Ground-state conditions on ⟨X⟩ for the transverse-field Ising antiferromagnet on the pendant-spin star lattice, J = (1, 1, 1), h = 0.8

Spins 1/2 with Pauli matrices X, Y, Z sit on the infinite star lattice with one extra site hanging from every site. Its 2D cell has twelve sites (A1 to A6, B1 to B6), and A6(0,−1) is A6 shifted by (0,−1) cells. Each cell's 15 bonds form three symmetry classes:
class 1, J₁ = 1: A1–A2, A1–A4, A2–A4, A3–A5, A3–A6, A5–A6 (making triangles)
class 2, J₂ = 1: A1–A6(0,−1), A2–A3, A4–A5(−1,0) (making dimers)
class 3, J₃ = 1: A1–B3, A2–B1, A3–B2, A4–B4, A5–B5, A6–B6 (to the pendant sites, making dimers)
H = Σ J ZᵢZⱼ − h Σ Xᵢ counts each bond once, with h = 0.8. Bound x(A), the mean of ⟨X⟩ over the A sites, from both sides, for every periodic state that has the least energy per site, e.

Bounds and ranges are rounded outwards (lower ends down, upper ends up). Widths and percentages come from the printed numbers.

Let z₁, z₂, z₃ be the means of ⟨ZZ⟩ over each class and x(A), x(B) those of ⟨X⟩ over each letter's sites. Then e = 0.5 z₁ + 0.25 z₂ + 0.5 z₃ − 0.4 x(A) − 0.4 x(B). A ground state is stationary, ⟨[H, O]⟩ = 0 for any local O. It is also stable, ⟨P†[H, P]⟩ ≥ 0, as no local operator P can lower its energy (Bratteli–Kishimoto–Robinson). Both conditions are linear in the state, so they survive averaging over symmetries.

Call A1 site 0 and its neighbours A2, A4, A6(0,−1), B3 sites 1 to 4. Then
  [H, Z₀]/2i = 0.8 Y₀
  [H, Y₀]/2i = −0.8 Z₀ − X₀Z₁ − X₀Z₂ − X₀Z₃ − X₀Z₄
For P = aZ₀ + ibY₀, stability reads a²(0.8 x(A)) + 2ab(0.8) + b²(0.8 x(A) − 2z₁ − z₂ − z₃) ≥ 0 for all real a and b. So x(A) > 0 and, since |⟨ZZ⟩| ≤ 1, the determinant gives 0.8 x(A)² + 4x(A) ≥ 0.8. That alone proves x(A) ≥ 0.192.
Stationarity of Y₀Z₁, with equivalent strings merged, is
  −x(A) + 0.8 ⟨Y₀Y₁⟩ − 0.8 z₁ − ⟨X₀Z₁Z₂⟩ − ⟨X₀Z₁Z₃⟩ − ⟨X₀Z₁Z₄⟩ = 0.

Any state bounds e from above. These repeat a unit along the given cell vectors, perhaps with commuting or disjoint gates on top, so that interval arithmetic can evaluate them on the infinite lattice.
optimized unit | repeated by | e ≤
twelve unentangled spins | (1,0) (0,1) | −1.1292
twelve spins with 15 commuting gates exp(−iθSᶻSᶻ), one a bond, in local axes | (1,0) (0,1) | −1.1424
one 12-site cluster | (1,0) (0,1) | −1.1536
one 12-site cluster joined by two 4-site gates | (1,0) (0,1) | −1.1553

The matrix ⟨P†Q⟩ over any list of operators is positive semidefinite in every state. A ground state averaged over symmetries keeps its energy, so entries can be equated under translations and 12 point operations, and many vanish or coincide by spin symmetries and time reversal. Optimizing over the remaining entries, or moments, is a semidefinite program, whose dual certificate is verified in interval arithmetic. Lists are centred on A1 and B1, with 1 included, and reach is the sum of an operator's sites' distances from the centre, in bonds. This positivity uses X, Y, Z to reach 3 (66+36); H's own bond strings to reach 4 (13+5); other Pauli strings on bonds to reach 2 (40+8); products of spins two steps apart to reach 2 (108+27). Stability uses X, Y, Z to reach 2 (36+15); bond strings to reach 2 (45+9). The equations come from those short products O of two listed operators whose commutator needs no new moment. Each row minimizes and maximizes x(A), and also e where no trial energy is assumed.
row | constraints | moments | equations | x(A) | width, of the possible 2 | e | seconds for x(A)
1 | positivity, and e at most the unentangled state's | 1158 | 0 | 0.219 to 0.739 | 26% | ≥ −1.1693 | 2
2 | positivity, and e at most the best trial state's | 1158 | 0 | 0.342 to 0.647 | 15% | ≥ −1.1693 | 2
3 | positivity and stationarity, with no trial state | 1158 | 81 | −0.761 to 0.810 | 79% | −1.1681 to 1.4345 | 2
4 | row 3, and stability for P on one site | 1158 | 81 | 0.321 to 0.721 | 20% | −1.1681 to −0.8581 | 2
5 | row 3, and stability for sums of one-site operators | 1175 | 88 | 0.355 to 0.682 | 16% | −1.1681 to −0.9903 | 4
6 | row 5, with bond strings in those sums | 1386 | 160 | 0.402 to 0.630 | 11% | −1.1679 to −1.0618 | 5
7 | row 6 without stationarity | 1386 | 0 | 0.386 to 0.660 | 14% | −1.1690 to −1.0449 | 4
8 | row 6, and e at most the best trial state's | 1386 | 160 | 0.421 to 0.550 | 6.5% | ≥ −1.1679 | 4
9 | row 8 with longer lists | 3513 | 421 | 0.435 to 0.532 | 4.9% | ≥ −1.1655 | 65

Row 9 takes H's own bond strings to reach 6 (25+13); other Pauli strings on bonds to reach 4 (104+40); three-spin products to reach 2 (162+0) for positivity and X, Y, Z to reach 3 (66+36) for stability. The trial energy alone (row 2) leaves a window of 0.305, stability and stationarity alone (row 6) leave 0.228, and together (row 8) they leave 0.129. With no wavefunction at all, the conditions prove e ≤ −1.0618, which is weaker than even the unentangled state.

The rows' certificates aren't printed. Row 9 gives the best lower bound on e, and a trial state the best upper one. So −1.1655 ≤ e ≤ −1.1553, which is 0.0261 to 0.0363 below the unentangled state's −1.1292. Diagonalizing 12 sites with periods (1,0) (0,1) gives an uncertified −1.1680, which the lower bound rules out for the infinite lattice.
The result is 0.435 ≤ x(A) ≤ 0.532, from row 9. The unentangled state has 0.353, which is ruled out, and the best trial state has 0.463. Row 8 also bounds other symmetry-averaged means:
mean | proved range
z₁ | −0.321 to −0.289
z₂ | −0.819 to −0.670
z₃ | −0.694 to −0.636
ZZ on A1–B1 (2 steps apart) | 0.216 to 0.256
ZZ on A1–B6(0,−1) (2 steps apart) | 0.504 to 0.645
ZZ on A1–B2 (3 steps apart) | −0.256 to −0.166

At other fields, row 6 needs no trial state to give:
h | x(A) | e | width of e's range, relative to its lower end
0.2 | 0.085 to 0.156 | −0.9312 to −0.7504 | 19%
0.4 | 0.180 to 0.355 | −0.9771 to −0.7954 | 19%
0.6 | 0.287 to 0.521 | −1.0574 to −0.9065 | 14%
1 | 0.514 to 0.707 | −1.3009 to −1.2341 | 5.1%
1.2 | 0.617 to 0.766 | −1.4509 to −1.4114 | 2.7%
1.6 | 0.801 to 0.847 | −1.7862 to −1.7749 | 0.63%